Two-electron density-matrix bounds for ZnBr₂, (12e, 10o)

The model geometry is linear, with these bond lengths in Å: each Zn–Br 2.23. H is the Coulomb Hamiltonian of 12 electrons in the 10 natural orbitals of a ¹Ag CASSCF/def2-SVP solution, with 44 inner orbitals (13 ag, 2 b₁g, 4 b₂g, 4 b₃g, 1 au, 10 b₁u, 5 b₂u, 5 b₃u) kept full. This finite model is defined by its integrals in double precision, and its lower bounds say nothing about the continuum.

Orbitals (D2h labels; main atomic weights; outer means beyond the valence shells):
1 (b₂g), 2 (b₃g): nonbonding π; Br 4p 100%
3 (b₂u), 4 (b₃u): π(Zn–Br); Br 4p 97%
5 (ag): σ(Zn–Br); Br 4p 70%, Zn 4s 19%
6 (b₁u): nonbonding σ; Br 4p 90%
7 (ag): partly outer σ
8 (b₁u): outer Br dσ
9 (b₂u), 10 (b₃u): partly outer Br dπ

The determinant Φ with occupations |2222220000⟩ lies at −6921.8958 hartree. E is H's lowest singlet eigenvalue, in millihartree (mEh) from there, and −E will be called the correlation energy. How closely does each positivity condition bound E, and what does it forbid?

Energy bounds are rounded outwards (lower ones down, upper ones up). The gaps and percentages that follow come from the printed numbers, and are rounded down where marked ≥.

⟨H⟩ is linear in the one- and two-electron density matrices (the moments), so its minimum under conditions that every state obeys is a lower bound, here certified in interval arithmetic. The minimizing moments are called the optimum. With annihilators a, occupations n = a†a and their total N, ⟨B†B⟩ ≥ 0 for any linear combination B of monomials aa (D), a†a† (Q) or a†a (G). For aaa (T1) or a†aa (T2), the three-electron terms cancel in ⟨B†B + BB†⟩ ≥ 0. The moments are spin-invariant, and obey the sum rules ⟨X(N − 12)⟩ = ⟨XS_z⟩ = 0 for X = 1 or a†a. So the 12 electrons form 21 singlet and 45 triplet pairs, and the 8 holes 10 and 18. The 419 distinct moments fill blocks of these sizes.
operators | Ag | B₁g | B₂g | B₃g | Au | B₁u | B₂u | B₃u
D, Q, spin 0 | 14 | 5 | 6 | 6 | 4 | 8 | 6 | 6
D, Q, spin 1 | 4 | 5 | 6 | 6 | 4 | 8 | 6 | 6
G, spin 0 | 18 | 10 | 12 | 12 | 8 | 16 | 12 | 12
G, spin 1 | 18 | 10 | 12 | 12 | 8 | 16 | 12 | 12
T1, spin 1/2 | 46 | 36 | 41 | 41 | 36 | 46 | 42 | 42
T1, spin 3/2 | 14 | 18 | 16 | 16 | 18 | 14 | 12 | 12
T2, spin 1/2 | 140 | 108 | 124 | 124 | 108 | 140 | 128 | 128
T2, spin 3/2 | 60 | 54 | 57 | 57 | 54 | 60 | 54 | 54

H couples Φ by V = 95 mEh to a function with occupations |2222111100⟩ that lies Δ = 1680 above it, so those two alone reach about Δ/2 − √(V² + Δ²/4) = −5.4. Full CI (1,844 ¹Ag functions) gives a state Ψ with the leading weights |2222220000⟩ 0.971, |2222111100⟩ 0.0046, |2122211010⟩ 0.0019, |1222211001⟩ 0.0019, |2222202000⟩ 0.0019, |2212121010⟩ 0.0018 and occupations 1.994, 1.994, 1.994, 1.994, 1.983, 1.981, 0.022, 0.015, 0.011, 0.011. Ψ proves E ≤ −45.5358 and is numerically exact, so a lower bound's gap to that is its own slack. Among cheaper upper bounds, CISD (55 functions) gives −44.35, CISDT (243 functions) gives −44.56 and CISDTQ (745 functions) gives −45.5223.

In the ladder, Pauli caps each spin orbital at one electron. An eigenvalue is the least value of a condition's mean square over B with coefficients of norm 1, and the last column has those below −10⁻⁵ of the next two conditions, at each optimum.
conditions | E ≥ | gap | gap over −E | seconds | eigenvalues
D | −9636 | 9590.4642 | 21061% | 0.06 | Q −5.0, G −30
D+Pauli | −8772 | 8726.4642 | 19164% | 0.06 | Q −1.0, G −10
DQ | −274 | 228.4642 | 502% | 0.07 | G −1.4, T1 −0.28
DG | −60.58 | 15.0442 | 33% | 0.2 | Q −0.014, T1 −0.013
DQG | −52.68 | 7.1442 | 16% | 0.2 | T1 −0.0029, T2 −0.0046
DQG+T1 | −49.31 | 3.7742 | 8.3% | 0.4 | T2 −0.0035
DQG+T2 | −45.7164 | 0.1806 | 0.40% | 2.5 | –
DQG+T1+T2 | −45.7164 | 0.1806 | 0.40% | 3.3 | –

D alone lets orbital 6 [nonbonding σ] hold 5.48 electrons, and Pauli closes 9.0% of the D gap.

The D+Pauli optimum violates Q, for example on orbitals 1, 2 [nonbonding π]. For B = a†₁↑a†₂↓, B†B = (1−n₁↑)(1−n₂↓) = 1 − n₁↑ − n₂↓ + n₁↑n₂↓ has the rounded mean 0.000 in Ψ, but −1.000 in that optimum. In all, Q closes 97% of the D+Pauli gap. Imposing this inequality alone gains next to nothing. All of Q on these 2 orbitals gains next to nothing.

The DQ optimum violates G, for example on orbitals 9, 10 [partly outer Br dπ]. For B = a†₉↑a₁₀↑, B†B = (1−n₉↑)n₁₀↑ = n₁₀↑ − n₉↑n₁₀↑ has the mean 0.005 in Ψ, but −0.448 in that optimum. In all, G closes 97% of the DQ gap. Imposing this inequality alone gives E ≥ −220.4, or 24% of the gain from G. All of G on these 2 orbitals gives E ≥ −210.0, or 29% of that gain.

The DG optimum violates Q, for example on orbitals 1, 2 [nonbonding π]. For B = a†₁↑a†₂↑, B†B = (1−n₁↑)(1−n₂↑) = 1 − n₁↑ − n₂↑ + n₁↑n₂↑ has the rounded mean 0.000 in Ψ, but −0.002 in that optimum. In all, Q closes 53% of the DG gap. Imposing this inequality alone gives E ≥ −60.53, or 0.6% of the gain from Q. All of Q on these 2 orbitals gives E ≥ −60.53, or 0.6% of that gain.

The DQG optimum violates T1, for example on orbitals 6 [nonbonding σ], 7 [partly outer σ] and 8 [outer Br dσ]. For B = a₈↑a₇↑a₆↑ (braces are anticommutators), {B†, B} = n₆↑n₇↑n₈↑ + (1−n₆↑)(1−n₇↑)(1−n₈↑) = 1 − n₆↑ − n₇↑ − n₈↑ + n₆↑n₇↑ + n₆↑n₈↑ + n₇↑n₈↑ has the mean 0.0007 in Ψ, but −0.0012 in that optimum. In all, T1 closes 47% of the DQG gap. Imposing this inequality alone gives E ≥ −52.64, or 1.2% of the gain from T1. All of T1 on these 3 orbitals gives E ≥ −52.64, or 1.2% of that gain.

The DQG optimum violates T2, for example on orbitals 5 [σ(Zn–Br)], 6 [nonbonding σ], 7 [partly outer σ] and 8 [outer Br dσ]. Take B₁ = a†₅↓a₈↑a₆↑ and B₂ = a†₅↓a₇↑a₅↑.
rounded mean of | Ψ | DQG
{B₁†, B₁} = (1−n₅↓)n₆↑n₈↑ + n₅↓(1−n₆↑)(1−n₈↑) = n₅↓ − n₅↓n₆↑ − n₅↓n₈↑ + n₆↑n₈↑ | 0.0053 | 0.0067
{B₂†, B₂} = n₅↑(1−n₅↓)n₇↑ + (1−n₅↑)n₅↓(1−n₇↑) | 0.0030 | 0.0003
{B₁†, B₂} = [(1−n₅↓) + n₅↓]a†₆↑a†₈↑a₇↑a₅↑ = a†₆↑a†₈↑a₇↑a₅↑ | 0.0036 | 0.0041
In the last column the cross term's size exceeds the Cauchy–Schwarz limit √(0.0067×0.0003) = 0.0014. For B = B₁ − 2B₂, ⟨B†B + BB†⟩ = 0.0067 + 4×0.0003 − 4×0.0041 = −0.0085, against 0.0029 in Ψ. In all, T2 closes 97% of the DQG gap. Imposing this 2×2 block alone gives E ≥ −52.52, or 2.3% of the gain from T2. All of T2 on these 4 orbitals gives E ≥ −52.11, or 8.2% of that gain.

The DQG+T1 optimum violates T2, for example on orbitals 1 [nonbonding π], 4 [π(Zn–Br)] and 10 [partly outer Br dπ]. Take B₁ = a†₄↓a₄↑a₁↑ and B₂ = a†₁₀↓a₁₀↑a₁↑.
rounded mean of | Ψ | DQG+T1
{B₁†, B₁} = n₁↑n₄↑(1−n₄↓) + (1−n₁↑)(1−n₄↑)n₄↓ = n₄↓ + n₁↑n₄↑ − n₁↑n₄↓ − n₄↑n₄↓ | 0.00210 | 0.00251
{B₂†, B₂} = n₁↑n₁₀↑(1−n₁₀↓) + (1−n₁↑)(1−n₁₀↑)n₁₀↓ | 0.00217 | 0.00094
{B₁†, B₂} = [n₁↑ + (1−n₁↑)]a†₄↑a†₁₀↓a₁₀↑a₄↓ = a†₄↑a†₁₀↓a₁₀↑a₄↓ | −0.00206 | −0.00189
In the last column the cross term's size exceeds the Cauchy–Schwarz limit √(0.00251×0.00094) = 0.00154. For B = B₁ + 2B₂, ⟨B†B + BB†⟩ = 0.00251 + 4×0.00094 − 4×0.00189 = −0.00129, against 0.00254 in Ψ. In all, T2 closes 95% of the DQG+T1 gap. Imposing this 2×2 block alone gives E ≥ −49.23, or 2.2% of the gain from T2. All of T2 on these 3 orbitals gives E ≥ −49.21, or 2.8% of that gain.

The optima's moments, here and above, are uncertified. In this selection, n with no arrow counts both spins, and S is an orbital's spin.
rounded mean of | Ψ | DQG+T1+T2 | DQG+T1 | DQG | DQ
n₁, n₂ | 1.994 | 1.994 | 1.992 | 1.992 | 1.522
n₃, n₄ | 1.994 | 1.994 | 1.992 | 1.992 | 1.497
n₅ | 1.983 | 1.982 | 1.982 | 1.980 | 1.859
n₆ | 1.981 | 1.981 | 1.980 | 1.978 | 1.800
n₇ | 0.022 | 0.022 | 0.027 | 0.029 | 0.940
n₈ | 0.015 | 0.015 | 0.016 | 0.017 | 0.310
n₉, n₁₀ | 0.011 | 0.012 | 0.013 | 0.014 | 0.526
a†₇↑a†₇↓a₆↓a₆↑ | −0.044 | −0.044 | −0.045 | −0.060 | 0.158
a†₇↑a†₇↓a₅↓a₅↑ | −0.043 | −0.043 | −0.040 | −0.032 | −0.176
a†₈↑a†₈↓a₆↓a₆↑ | −0.031 | −0.031 | −0.028 | −0.019 | −0.217
S₇·S₈ | −0.004 | −0.004 | −0.003 | −0.004 | 0.084

So −45.7164 ≤ E ≤ −45.5358. CISD provably holds at least 44.35/52.68 ≥ 84.1% of the correlation energy by DQG, and 44.35/45.7164 ≥ 97.0% by DQG+T1+T2.